Sum-rule bounds on the polarizability of BeH₂⁺

BeH₂⁺ is linear, in the order H–Be–H along z. It has Be–H = 1.46 Å. Ĥ is the Coulomb Hamiltonian of 3 electrons in all 40 aug-cc-pVDZ orbitals outside a frozen core of 2 electrons, where Hartree–Fock (ROHF) fills 2σg² 1σu¹. Its rounded integrals define a finite-basis problem, not the continuum one. Energies are in Eh, with totals counted from E(ROHF) = −15.347 Eh. The lowest spin-averaged Fock levels are 2σg −0.760 (55% on H), 1σu −0.605 (55% on H), 1πu −0.180 (100% on Be), 3σg −0.108, 4σg −0.091 and 2σu −0.079. Percentages are uncertified weights of orbitals on sets of like atoms and, below, of vectors in excitations i → a of the ROHF determinant (only the largest are listed).

ψ is the lowest of 3128 ²B₁u states (in D₂h). An excited state n, at ω above it, has strength s = |⟨n|Z|ψ⟩|², where Z sums the electrons' coordinates. Bound α_zz = 2Σs/ω in atomic units, from the sums m_k = Σsωᵏ, which are expectation values in ψ, and a sharp floor under ω. Bounds are rounded outwards. Widths are taken from the printed bounds; other table entries, intermediate steps and diagnostics use unrounded values.

Z takes ψ into 3176 excited ²Ag states, as 58% 2σg → 1σu, 9.2% 1σu → 4σg and 8.1% 2σg → 5σu. The lowest (92% 2σg → 1σu) has ω ≥ Δ = 0.045. Both ψ and Δ come from an untimed diagonalization, and are then verified. The sums are m₀ = 5.39589, m₁ = 1.47785, m₂ = 0.797156 and m₃ = 0.596029. Putting every ω at Δ gives Unsöld's α_zz ≤ 2m₀/Δ = 10.792/0.045 ≈ 240. The mean is a₁ = m₁/m₀ = 0.27388, so by convexity α_zz ≥ 10.792/0.27388 ≈ 39.4. With the variance b₁² = m₂/m₀ − a₁² ≈ 0.072722, the worst case is a 2×2 matrix with elements a₁, b₁ and a* that has one level at Δ. That needs a* = 0.045 + 0.072722/(0.27388 − 0.045) ≈ 0.3627, so α_zz ≤ 10.792/(0.27388 − 0.072722/0.3627) ≈ 147.1. From m₃ the true element is a₂ ≈ 0.6887, and 10.792/(0.27388 − 0.072722/0.6887) ≈ 64.1 is a lower bound again. In general the sums through m_2k fix k Lanczos steps, and α_zz = 2m₀/(a₁ − b₁²/(a₂ − b₂²/…)). As the derivatives of 1/ω alternate in sign, this is too low when cut off after a_k (Gauss), and too high when closed by the a* that puts a pole at Δ (Radau):
k | a_k | b_k | a* | α_zz ≥ | ≤ | width/middle
1 | 0.2739 | 0.2697 | 0.3627 | 39.4 | 147.1 | 115%
2 | 0.6887 | 0.6596 | 1.380 | 64.1 | 136.5 | 72%
3 | 2.110 | 1.043 | 1.535 | 87.6 | 132.3 | 41%
4 | 2.574 | 1.390 | 1.905 | 102 | 131 | 25%
5 | 2.619 | 1.114 | 1.783 | 116 | 130 | 11%
6 | 3.395 | 1.887 | 2.253 | 120.8 | 129.2 | 6.7%
7 | 3.404 | 1.740 | 2.677 | 124.3 | 129.0 | 3.7%
8 | 4.060 | 1.746 | 2.249 | 126.3 | 128.9 | 2.0%
9 | 3.911 | 1.783 | 1.958 | 127.3 | 128.8 | 1.2%

The 9 steps take 94 ms. At k = 2, Gauss puts the rounded strengths 4.343 at 0.141 and 1.053 at 0.821, and Radau 2.846 at 0.045, 2.503 at 0.505 and 0.047 at 1.792. The uncertified spectrum's main lines are 2.63 at 0.046 (92% 2σg → 1σu), 1.06 at 0.309 (27% 1σu → 3σg) and 0.773 at 0.545 (18% 2σg → 5σu). Radau's pole at Δ gives 93% of its bound, and the real level 90% of α_zz. The upper side has 12% of the unrounded slack. The oscillator strengths sum to 2m₁ = 2.96, against 3 active electrons.

At a frequency ν < 0.045, 2/ω becomes 1/(ω − ν) + 1/(ω + ν). At k = 9, the ν² coefficient of α_zz lies in [53886, 57080], and α_zz(ν) in:
ν | k = 1 | k = 2 | k = 9
0.013 | [39.4, 159.8] | [64.6, 148.0] | [137.2, 139.3]
0.027 | [39.7, 225.5] | [66.4, 207.6] | [186.9, 193.7]
0.041 | [40.3, 828.3] | [69.8, 754.5] | [553, 693]